Casimir bounds for a Heisenberg magnet on a graph of seven sites and twelve bonds

Site i has spin sᵢ and spin vector Sᵢ (ħ = 1). Enclose the lowest eigenvalue E₀ of
  (a) H = 2S₁·S₂ + 2S₁·S₃ + S₁·S₄ + 2S₂·S₃ + S₂·S₄ + S₂·S₅ + S₃·S₄ + S₃·S₅ + 2S₄·S₅ + S₄·S₆ + S₅·S₆ + 2S₆·S₇, with spin 3/2 on sites 1, 5 and 7; 1/2 on sites 2, 3, 4 and 6
  (b) H = S₁·S₂ + S₁·S₃ + 2S₁·S₄ + 2S₂·S₃ + S₂·S₄ + S₂·S₅ + S₃·S₄ + S₃·S₅ + S₄·S₅ + 2S₄·S₆ + 2S₅·S₆ + 2S₆·S₇, with spin 1 on sites 1, 2, 3, 5 and 6; 1/2 on sites 4 and 7

Bounds are rounded outwards (lower ones down, upper ones up). Percentages come from the rounded numbers as printed.

(a) Giving each term its own lowest eigenvalue, E₀ ≥ −75/4. Larger blocks can do better, and the addition of angular momenta solves some of them.

If the spins of two groups of sites add up to p ≥ q, the scalar product of their spin vectors is at least −q(p + 1). Allowing stars (a site with some of its neighbours), write H as the sum of the left sides in
  S₄·S₅ ≥ −(1/2)·(5/2) = −5/4
  S₆·S₇ ≥ −5/4
  S₁·(S₂ + S₃) ≥ −1·(5/2) = −5/2
  S₂·(S₁ + S₃ + S₅) ≥ −(1/2)·(9/2) = −9/4
  S₃·(S₁ + S₂ + S₅) ≥ −9/4
  S₄·(S₁ + S₂ + S₃ + S₅ + S₆) ≥ −(1/2)·(11/2) = −11/4
  S₆·(S₅ + S₇) ≥ −(1/2)·4 = −2
The shared terms add up: 1 + 1 = 2 for S₄·S₅, S₆·S₇, S₁·S₂, S₁·S₃, S₂·S₃. So E₀ ≥ −57/4 = −14.25.

Over all pairs of a group with total spin S, Σ Sᵢ·Sⱼ = [S(S+1) − Σ sᵢ(sᵢ+1)]/2. Allowing fully connected groups, write H as the sum of the left sides in
  S₄·S₅ ≥ −5/4
  S₆·S₇ ≥ −5/4
  (1/2)S₂·(S₁ + S₅) ≥ −(1/2)·(1/2)·4 = −1
  (1/2)S₃·(S₁ + S₅) ≥ −1
  (1/2)S₄·(S₁ + S₅ + S₆) ≥ −(1/2)·(1/2)·(9/2) = −9/8
  (1/2)S₆·(S₅ + S₇) ≥ −1
  (1/2)S₆·(S₄ + S₅ + S₇) ≥ −9/8
  S₁·S₂ + S₁·S₃ + S₂·S₃ ≥ (3/4 − 15/4 − 2·(3/4))/2 = −9/4
  (1/2)[S₁·S₂ + S₁·S₃ + S₁·S₄ + S₂·S₃ + S₂·S₄ + S₃·S₄] ≥ (1/2)(0 − 15/4 − 3·(3/4))/2 = −3/2
  (1/2)[S₂·S₃ + S₂·S₄ + S₂·S₅ + S₃·S₄ + S₃·S₅ + S₄·S₅] ≥ (1/2)(0 − 3·(3/4) − 15/4)/2 = −3/2
Here 1 + 1/2 + 1/2 = 2 for S₄·S₅, S₆·S₇, S₂·S₃; 1/2 + 1 + 1/2 = 2 for S₁·S₂, S₁·S₃; 1/2 + 1/2 = 1 for S₂·S₅, S₃·S₅, S₁·S₄, S₄·S₆, S₅·S₆, S₂·S₄, S₃·S₄. So E₀ ≥ −13. Allowing bipartite blocks (two groups with every bond between them) gains nothing.

For an upper bound, take the state with
  S₂ + S₃ + S₄ (spin 3/2) and S₁ + S₅ (spin 3) coupled to spin 3/2 up, with scalar product −6 and ⟨S₁ᶻ⟩ = ⟨S₅ᶻ⟩ = 6/5, ⟨S₂ᶻ⟩ = ⟨S₃ᶻ⟩ = ⟨S₄ᶻ⟩ = −3/10
  S₇ and S₆ coupled to spin 1 up, with scalar product −5/4 and ⟨S₆ᶻ⟩ = −1/4, ⟨S₇ᶻ⟩ = 5/4
In a group of sites at its largest spin p, Sᵢ acts as sᵢ/p times the group's spin, and an inner bond gives sᵢsⱼ. The moments follow from a rule: if spins p and q are coupled to total spin S with Sᶻ = S, the first has the mean z component [S(S+1) + p(p+1) − q(q+1)]/(2S + 2). A bond between separate factors of the state gives ⟨Sᵢᶻ⟩⟨Sⱼᶻ⟩. This gives ⟨H⟩ = 2·(−1) + 2·(−1) − 1 + 2·(1/4) + 1/4 − 1 + 1/4 − 1 + 2·(−1) + (−3/10)·(−1/4) + (6/5)·(−1/4) + 2·(−5/4) = −10.725.

Hence −13 ≤ E₀ ≤ −10.725, a gap of 21% of the trial energy's depth below the spectrum's mean (at 0). Numerically (uncertified) E₀ ≈ −11.1560, so the lower bound has 81% of the slack.

(b) Term by term, E₀ ≥ −25.

Allowing stars, write H as the sum of the left sides in
  S₁·S₄ ≥ −(1/2)·2 = −1
  S₂·(S₁ + S₃ + S₅) ≥ −1·4 = −4
  S₃·(S₁ + S₂ + S₅) ≥ −4
  S₄·(S₁ + S₂ + S₃ + S₅ + S₆) ≥ −(1/2)·6 = −3
  S₆·(S₅ + S₇) ≥ −5/2
  S₆·(S₄ + S₅ + S₇) ≥ −1·3 = −3
Here 1 + 1 = 2 for S₁·S₄, S₂·S₃, S₄·S₆, S₅·S₆, S₆·S₇. So E₀ ≥ −35/2 = −17.5.

Allowing fully connected groups, write H as the sum of the left sides in
  S₁·S₄ ≥ −1
  S₆·S₇ ≥ −1
  S₆·(S₄ + S₅ + S₇) ≥ −3
  S₁·S₂ + S₁·S₃ + S₁·S₄ + S₂·S₃ + S₂·S₄ + S₃·S₄ ≥ (3/4 − 3·2 − 3/4)/2 = −3
  S₂·S₃ + S₂·S₅ + S₃·S₅ ≥ (0 − 3·2)/2 = −3
  S₄·S₅ + S₄·S₆ + S₅·S₆ ≥ (3/4 − 3/4 − 2·2)/2 = −2
Here 1 + 1 = 2 for S₁·S₄, S₆·S₇, S₄·S₆, S₅·S₆, S₂·S₃. So E₀ ≥ −13. Allowing bipartite blocks gains nothing.

For an upper bound, take the state with
  S₁ and S₄ coupled to spin 1/2 down, with scalar product −1 and ⟨S₁ᶻ⟩ = −2/3, ⟨S₄ᶻ⟩ = 1/6
  S₅ + S₇ (spin 3/2) and S₆ coupled to spin 1/2 up, with scalar product −5/2 and ⟨S₅ᶻ⟩ = 5/9, ⟨S₆ᶻ⟩ = −1/3, ⟨S₇ᶻ⟩ = 5/18
  the singlet S₂·S₃ = −2
This gives ⟨H⟩ = 2·(−1) + 2·(−2) + (1/6)·(5/9) + 2·(1/6)·(−1/3) + 2·(−5/3) + 2·(−5/6) = −595/54 ≤ −11.0185.

Hence −13 ≤ E₀ ≤ −11.0185, a gap of 18% of the trial energy's depth below the spectrum's mean (at 0). Numerically E₀ ≈ −11.3807, so the lower bound has 82% of the slack.